Casimir inequalities for the spin-½ Heisenberg tetramerized chain

Each cell n ∈ ℤ has spins aₙ, bₙ, cₙ and dₙ of length ½ (ħ = 1), and

H = Σₙ [2 (aₙ·bₙ + bₙ·cₙ + cₙ·dₙ) + dₙ·aₙ₊₁].

Bound the ground-state energy per cell, e, in exact rationals by adding angular momenta.

Bounds and percentage ranges are rounded outwards (lower ends down, upper ends up). The gap and percentages come from the printed bounds.

Averaged over n, let x = ⟨aₙ·bₙ + cₙ·dₙ⟩/2, y = ⟨bₙ·cₙ⟩ and z = ⟨dₙ·aₙ₊₁⟩, so that e = 4x + 2y + z. A block here is two groups of spins, with one coupling inside each and one between them. The pairs in a group of total length A add up to [A(A + 1) − Σs(s + 1)]/2, and groups of lengths A ≥ B have a scalar product in [−B(A + 1), AB]. A block's lowest level, averaged over its images under the lattice's symmetries, is a linear inequality on the means, and a linear program combines these.

Single bonds give x ≥ −3/4, y ≥ −3/4 and z ≥ −3/4, so e ≥ −3 − 3/2 − 3/4 = −21/4 = −5.25.

Blocks of three spins:
- b₁·(a₁ + c₁) ≥ −½×(1 + 1), so x + y ≥ −1 (the last optimum had −3/2).
- d₁·(c₁ + a₂) ≥ −½×(1 + 1), so x + z ≥ −1 (was −3/2).
Then e = x + 2(x + y) + (x + z) ≥ −3/4 − 2 − 1 = −15/4 = −3.75. An optimal point is x = −3/4, y = −1/4, z = −1/4. Such blocks of four, five or six gain nothing in x, y and z alone.

All two-group blocks of up to six among seven consecutive spins (ordered a₁, b₁, c₁, d₁, a₂, …), with 15 unknowns, stay at −15/4.

From above, take products of blocks in which two groups at full length are coupled to their least total spin. The projection theorem gives the moments, and a bond between blocks has their product. Periods of 1 and 2 cells were searched.
- Single spins, repeated every cell: point a₁, c₁ up and b₁, d₁ down. Then x = −1/4, y = −1/4 and z = −1/4, so e ≤ −7/4 = −1.75.
- Pairs, repeated every cell: couple a₁ with b₁ to a singlet, so that ⟨a₁·b₁⟩ = −3/4; likewise c₁ with d₁. Then x = −3/4, y = 0 and z = 0, so e ≤ −3.
- Up to five spins: nothing lower was found.

Numerically, weighted clusters of 13 spins certify e ≥ −3.2984 (0.3 s for the best cluster tried), and a matrix-product state of bond dimension 32 certifies e ≤ −3.2967 (0.4 s). The gap between the rational bounds −15/4 and −3 is 0.750, about 23% of |e| ≈ 3.2967. By the numerical bounds, the rational lower bound's own error is 60 to 61% of that gap.

The matrix-product state has x = −0.656, y = −0.266 and z = −0.140 (uncertified). Its excess over −15/4 is the sum of each inequality's slack times its multiplier:

inequality | slack | multiplier | product
x ≥ −3/4 | 0.094 | 1 | 0.094
x + y ≥ −1 | 0.078 | 2 | 0.156
x + z ≥ −1 | 0.204 | 1 | 0.204

These products, from the rounded means, add up to 0.454.

With coupling J on the z bonds, e = 4x + 2y + Jz. The inequalities above give:

J | optimal x, y, z | e ≥
0 to 2 | −3/4, −1/4, −1/4 | −7/2 − (1/4)J
2 to 8 | −1/4, −3/4, −3/4 | −5/2 − (3/4)J